Counting the levels of a sum of two powers

In the continuum in three dimensions, H = −∇² + V(r) (ħ = 1, mass ½), with V(r) = r⁴ + √r. For E = 40, 30 and 17, limit the number N(ℓ) of levels below E with angular momentum ℓ, and the total Σ(2ℓ + 1)N(ℓ).

Limits and their constants are rounded outwards to the digits shown (lower ones down, upper ones up), before being turned into whole counts. The tables' limits and the percentages come from the printed numbers.

In t = ln r, N(ℓ) counts the levels of −d²/dt² − q below −λ², where λ = ℓ + ½ and q = r²(E − V). At E = 40, q = 40r² − r^(5/2) − r⁶, which peaks at r ≈ 1.9 and vanishes at 2.49. As q ≤ 92.4 ≤ 10.5², only ℓ ≤ 9 can count (Hardy). Each nodal interval needs its own share of ∫q₊^p dt, where q₊ = max(q, 0) (Bargmann for p = 1, otherwise Glaser–Martin–Grosse–Thirring):
∫q₊ dt ≈ 80.365, times 1/2, gives N ≤ 40.19/λ
∫q₊² dt ≈ 4822.44, times 3/16, gives N ≤ 904.3/λ³
∫q₊⁴ dt ≈ 2.7784×10⁷, times 945/8192, gives N ≤ 3205100/λ⁷
∫√q₊ dt ≈ 13.598, times 2/π, gives N ≤ 8.66, as V is monotonic (Calogero–Cohn)
Solvable wells in t, with y ∝ r^b, give both limits. Morse's c + A(2y − y²) has ⌈(√A − √(λ² − c))/|b| − ½⌉ levels. A negative count means none. Interval arithmetic proves:
(a) Aimed at ℓ = 0, y = (r/1.9)³ allows q ≥ 92(2y − y²), so N ≥ ⌈2.697 − λ/3⌉.
(b) Aimed at ℓ = 6, y = (r/1.9)^(5/2) allows q ≤ 7.79 + 85(2y − y²), so N ≤ ⌈3.188 − 2√(λ² − 7.79)/5⌉ for λ² > 7.79.
(c) Aimed at ℓ = 0, y = (r/1.9)² allows q ≤ 94(2y − y²), so N ≤ ⌈4.348 − λ/2⌉.
The table has the three integral limits that depend on λ, which are to be rounded down, and the lettered ones, which are to be rounded up. Then come the range that all the limits prove, Calogero and Cohn's included, and the true N from a validated node count.
ℓ | p=1 | p=2 | p=4 | (a) | (b) | (c) | proved | N
0 | 80.4 | 7240 | 411000000 | 2.53 | none | 4.10 | 3–5 | 4
1 | 26.8 | 268 | 188000 | 2.19 | none | 3.60 | 3–4 | 4
2 | 16.1 | 57.9 | 5260 | 1.86 | none | 3.10 | 2–4 | 3
3 | 11.5 | 21.1 | 499 | 1.53 | 2.35 | 2.60 | 2–3 | 3
4 | 8.94 | 9.93 | 85.8 | 1.19 | 1.78 | 2.10 | 2 | 2
5 | 7.31 | 5.44 | 21.1 | 0.86 | 1.30 | 1.60 | 1–2 | 2
6 | 6.19 | 3.30 | 6.54 | 0.53 | 0.84 | 1.10 | 1 | 1
7 | 5.36 | 2.15 | 2.41 | 0.19 | 0.41 | 0.60 | 1 | 1
8 | 4.73 | 1.48 | 0.9998 | −0.14 | −0.02 | 0.10 | 0 | 0
9 | 4.24 | 1.06 | 0.46 | −0.47 | −0.44 | −0.40 | 0 | 0
The total, 120, is bracketed by 3 + 9 + 10 + 14 + 18 + 11 + 13 + 15 = 93 and 5 + 12 + 20 + 21 + 18 + 22 + 13 + 15 = 126. For ℓ ≤ 9, Bargmann alone allows 761, and all the integrals 324. Numerically, as λ rises from ½, N drops at λ ≈ 1.68, 3.81, 6.05 and 8.40. These have Σλ ≈ 19.94 and Σλ³ ≈ 874.2, which are 50% and 97% of their Lieb–Thirring limits, 40.19 and 904.3.

At E = 30, q = 30r² − r^(5/2) − r⁶, which peaks at r ≈ 1.8 and vanishes at 2.31. As q ≤ 59.11 ≤ 8.5², only ℓ ≤ 7 can count. The integrals are about 51.474, 1975.8, 4657600 and 10.889, so N ≤ 25.74/λ, 370.5/λ³, 537300/λ⁷ and 6.94.
(a) Aimed at ℓ = 0, y = (r/1.7)³ allows q ≥ 57(2y − y²), so N ≥ ⌈2.016 − λ/3⌉.
(b) Aimed at ℓ = 5, y = (r/1.8)^(5/2) allows q ≤ 6 + 55(2y − y²), so N ≤ ⌈2.467 − 2√(λ² − 6)/5⌉ for λ² > 6.
(c) Aimed at ℓ = 0, y = (r/1.7)² allows q ≤ 0.02 + 60(2y − y²), so N ≤ ⌈3.373 − √(λ² − 0.02)/2⌉.
ℓ | p=1 | p=2 | p=4 | (a) | (b) | (c) | proved | N
0 | 51.5 | 2970 | 68800000 | 1.84 | none | 3.14 | 2–4 | 3
1 | 17.2 | 110 | 31500 | 1.51 | none | 2.63 | 2–3 | 3
2 | 10.3 | 23.8 | 881 | 1.18 | 2.27 | 2.13 | 2–3 | 2
3 | 7.36 | 8.65 | 83.6 | 0.84 | 1.47 | 1.63 | 1–2 | 2
4 | 5.72 | 4.07 | 14.4 | 0.51 | 0.96 | 1.13 | 1 | 1
5 | 4.68 | 2.23 | 3.53 | 0.18 | 0.50 | 0.63 | 1 | 1
6 | 3.96 | 1.35 | 1.10 | −0.16 | 0.06 | 0.13 | 0–1 | 0
7 | 3.44 | 0.88 | 0.41 | −0.49 | −0.36 | −0.37 | 0 | 0
The total, 56, is bracketed by 2 + 6 + 10 + 7 + 9 + 11 = 45 and 4 + 9 + 15 + 14 + 9 + 11 + 13 = 75.

At E = 17, q = 17r² − r^(5/2) − r⁶, which peaks at r ≈ 1.5 and vanishes at 1.99. As q ≤ 24.11 ≤ 5.5², only ℓ ≤ 4 can count. The integrals are about 21.076, 329.95, 129390 and 6.9792, so N ≤ 10.54/λ, 61.87/λ³, 14930/λ⁷ and 4.45.
(a) Aimed at ℓ = 0, y = (r/1.5)³ allows q ≥ 24(2y − y²), so N ≥ ⌈1.132 − λ/3⌉.
(b) Aimed at ℓ = 3, y = (r/1.5)^(5/2) allows q ≤ 1.49 + 23(2y − y²), so N ≤ ⌈1.419 − 2√(λ² − 1.49)/5⌉ for λ² > 1.49.
(c) Aimed at ℓ = 0, y = (r/1.5)² allows q ≤ 25(2y − y²), so N ≤ ⌈2.000 − λ/2⌉.
ℓ | p=1 | p=2 | p=4 | (a) | (b) | (c) | proved | N
0 | 21.1 | 495 | 1920000 | 0.96 | none | 1.75 | 1–2 | 2
1 | 7.03 | 18.4 | 874 | 0.63 | 1.08 | 1.25 | 1–2 | 1
2 | 4.22 | 3.96 | 24.5 | 0.29 | 0.55 | 0.75 | 1 | 1
3 | 3.02 | 1.45 | 2.33 | −0.04 | 0.11 | 0.25 | 0–1 | 1
4 | 2.35 | 0.68 | 0.40 | −0.37 | −0.31 | −0.25 | 0 | 0
The total, 17, is bracketed by 1 + 3 + 5 = 9 and 2 + 6 + 5 + 7 = 20.